Conserved strings in an Ising model with transverse fields on some sites on a graph of six sites and six bonds

Each site has a spin ½ with Pauli matrices X, Y, Z, and a string is a product of these. Find the lowest eigenvalue E₀, and the next, of
  (a) H = 4Z₁Z₂ + 4Z₂Z₃ + 4Z₂Z₄ + 4Z₂Z₅ + 4Z₄Z₅ + 4Z₅Z₆ − 2X₃ − X₆
  (b) H = Z₁Z₂ + Z₂Z₃ + Z₂Z₄ + Z₂Z₅ + Z₄Z₅ + Z₅Z₆ − 2X₄ − 2X₆
  (c) H = −3Z₁Z₂ − 3Z₂Z₃ − Z₂Z₄ − 2Z₂Z₅ − Z₄Z₅ − 2Z₅Z₆ − 4X₁ − 2X₃

Lower bounds are rounded down. Percentages come from the rounded numbers as printed.

(a) A sum Σ aP of mutually anticommuting strings squares to Σ a², so it is at least −√(Σ a²). Splitting the terms into such groups,
  −2X₃ + 4Z₂Z₃ ≥ −√(4 + 16) = −2√5
  −X₆ + 4Z₅Z₆ ≥ −√(1 + 16) = −√17
  4Z₁Z₂ + 4Z₂Z₄ + 4Z₂Z₅ + 4Z₄Z₅ ≥ −16 (term by term)
and E₀ ≥ −16 − 2√5 − √17 ≥ −24.5953.

The independent strings q₁ = Z₁Z₂, q₂ = Z₂Z₄ and q₃ = Z₂Z₅ commute with each other and with every term, so each can be set to ±1. Since Z₁Z₂ = q₁, Z₂Z₄ = q₂, Z₂Z₅ = q₃, Z₄Z₅ = q₂q₃,
  H = 4q₁ + 4q₂ + 4q₃ + 4q₂q₃ + 4Z₂Z₃ − 2X₃ + 4Z₅Z₆ − X₆.
Here Z₂Z₃ and X₃ anticommute, and Z₅Z₆ and X₆ anticommute, while the two groups commute. In a sector both groups and their product are traceless, so each gives a square root with either sign.

Each row is a sector. Its lowest level is the constant, if any, minus the length of each vector of coefficients.
q₁ q₂ q₃ | constant | coefficients of Z₂Z₃, X₃ | coefficients of Z₅Z₆, X₆ | lowest level
+ + + | 16 | (4, −2) | (4, −1) | 16 − 2√5 − √17 ≈ 7.405
+ + − | 0 | (4, −2) | (4, −1) | −2√5 − √17 ≈ −8.595
+ − + | 0 | (4, −2) | (4, −1) | −2√5 − √17 ≈ −8.595
+ − − | 0 | (4, −2) | (4, −1) | −2√5 − √17 ≈ −8.595
− + + | 8 | (4, −2) | (4, −1) | 8 − 2√5 − √17 ≈ −0.595
− + − | −8 | (4, −2) | (4, −1) | −8 − 2√5 − √17 ≈ −16.595
− − + | −8 | (4, −2) | (4, −1) | −8 − 2√5 − √17 ≈ −16.595
− − − | −8 | (4, −2) | (4, −1) | −8 − 2√5 − √17 ≈ −16.595

Each choice of the q's and of the roots' signs holds two states. So E₀ = −8 − 2√5 − √17 ≈ −16.5952, with six states. The next level is −2√5 − √17, and the gap is 8. The first bound was 48% too low.

(b) Grouping the terms,
  −2X₄ + Z₂Z₄ ≥ −√(4 + 1) = −√5
  −2X₆ + Z₅Z₆ ≥ −√(4 + 1) = −√5
  Z₁Z₂ + Z₂Z₃ + Z₂Z₅ + Z₄Z₅ ≥ −4 (term by term)
and E₀ ≥ −4 − 2√5 ≥ −8.4722.

The independent strings q₁ = Z₁Z₂, q₂ = Z₂Z₃ and q₃ = Z₂Z₅ commute with each other and with every term, so each can be set to ±1. Since Z₄Z₅ = q₃·Z₂Z₄, Z₁Z₂ = q₁, Z₂Z₃ = q₂, Z₂Z₅ = q₃,
  H = q₁ + q₂ + q₃ + (1 + q₃)Z₂Z₄ − 2X₄ + Z₅Z₆ − 2X₆.
Here Z₂Z₄ and X₄ anticommute, and Z₅Z₆ and X₆ anticommute, while the two groups commute. In a sector both groups and their product are traceless, so each gives a square root with either sign.

q₁ q₂ q₃ | constant | coefficients of Z₂Z₄, X₄ | coefficients of Z₅Z₆, X₆ | lowest level
+ + + | 3 | (2, −2) | (1, −2) | 3 − 2√2 − √5 ≈ −2.064
+ + − | 1 | (0, −2) | (1, −2) | −1 − √5 ≈ −3.236
+ − + | 1 | (2, −2) | (1, −2) | 1 − 2√2 − √5 ≈ −4.064
+ − − | −1 | (0, −2) | (1, −2) | −3 − √5 ≈ −5.236
− + + | 1 | (2, −2) | (1, −2) | 1 − 2√2 − √5 ≈ −4.064
− + − | −1 | (0, −2) | (1, −2) | −3 − √5 ≈ −5.236
− − + | −1 | (2, −2) | (1, −2) | −1 − 2√2 − √5 ≈ −6.064
− − − | −3 | (0, −2) | (1, −2) | −5 − √5 ≈ −7.236

Each choice of the q's and of the roots' signs holds two states. So E₀ = −5 − √5 ≈ −7.2361, with two states. The next level is −1 − 2√2 − √5, and the gap is 4 − 2√2 ≈ 1.1716. The first bound was 17% too low.

(c) Grouping the terms,
  −4X₁ − 3Z₁Z₂ ≥ −√(16 + 9) = −5
  −2X₃ − 3Z₂Z₃ ≥ −√(4 + 9) = −√13
  −Z₂Z₄ − 2Z₂Z₅ − Z₄Z₅ − 2Z₅Z₆ ≥ −6 (term by term)
and E₀ ≥ −11 − √13 ≥ −14.6056.

The independent strings q₁ = Z₂Z₄, q₂ = Z₂Z₅ and q₃ = Z₅Z₆ commute with each other and with every term, so each can be set to ±1. Since Z₂Z₄ = q₁, Z₂Z₅ = q₂, Z₄Z₅ = q₁q₂, Z₅Z₆ = q₃,
  H = −q₁ − 2q₂ − q₁q₂ − 2q₃ − 3Z₁Z₂ − 4X₁ − 3Z₂Z₃ − 2X₃.
Here Z₁Z₂ and X₁ anticommute, and Z₂Z₃ and X₃ anticommute, while the two groups commute. In a sector both groups and their product are traceless, so each gives a square root with either sign.

q₁ q₂ q₃ | constant | coefficients of Z₁Z₂, X₁ | coefficients of Z₂Z₃, X₃ | lowest level
+ + + | −6 | (−3, −4) | (−3, −2) | −11 − √13 ≈ −14.606
+ + − | −2 | (−3, −4) | (−3, −2) | −7 − √13 ≈ −10.606
+ − + | 0 | (−3, −4) | (−3, −2) | −5 − √13 ≈ −8.606
+ − − | 4 | (−3, −4) | (−3, −2) | −1 − √13 ≈ −4.606
− + + | −2 | (−3, −4) | (−3, −2) | −7 − √13 ≈ −10.606
− + − | 2 | (−3, −4) | (−3, −2) | −3 − √13 ≈ −6.606
− − + | 0 | (−3, −4) | (−3, −2) | −5 − √13 ≈ −8.606
− − − | 4 | (−3, −4) | (−3, −2) | −1 − √13 ≈ −4.606

Each choice of the q's and of the roots' signs holds two states. So E₀ = −11 − √13 ≈ −14.6056, with two states. The next level is −7 − √13, and the gap is 4. The first bound was already exact.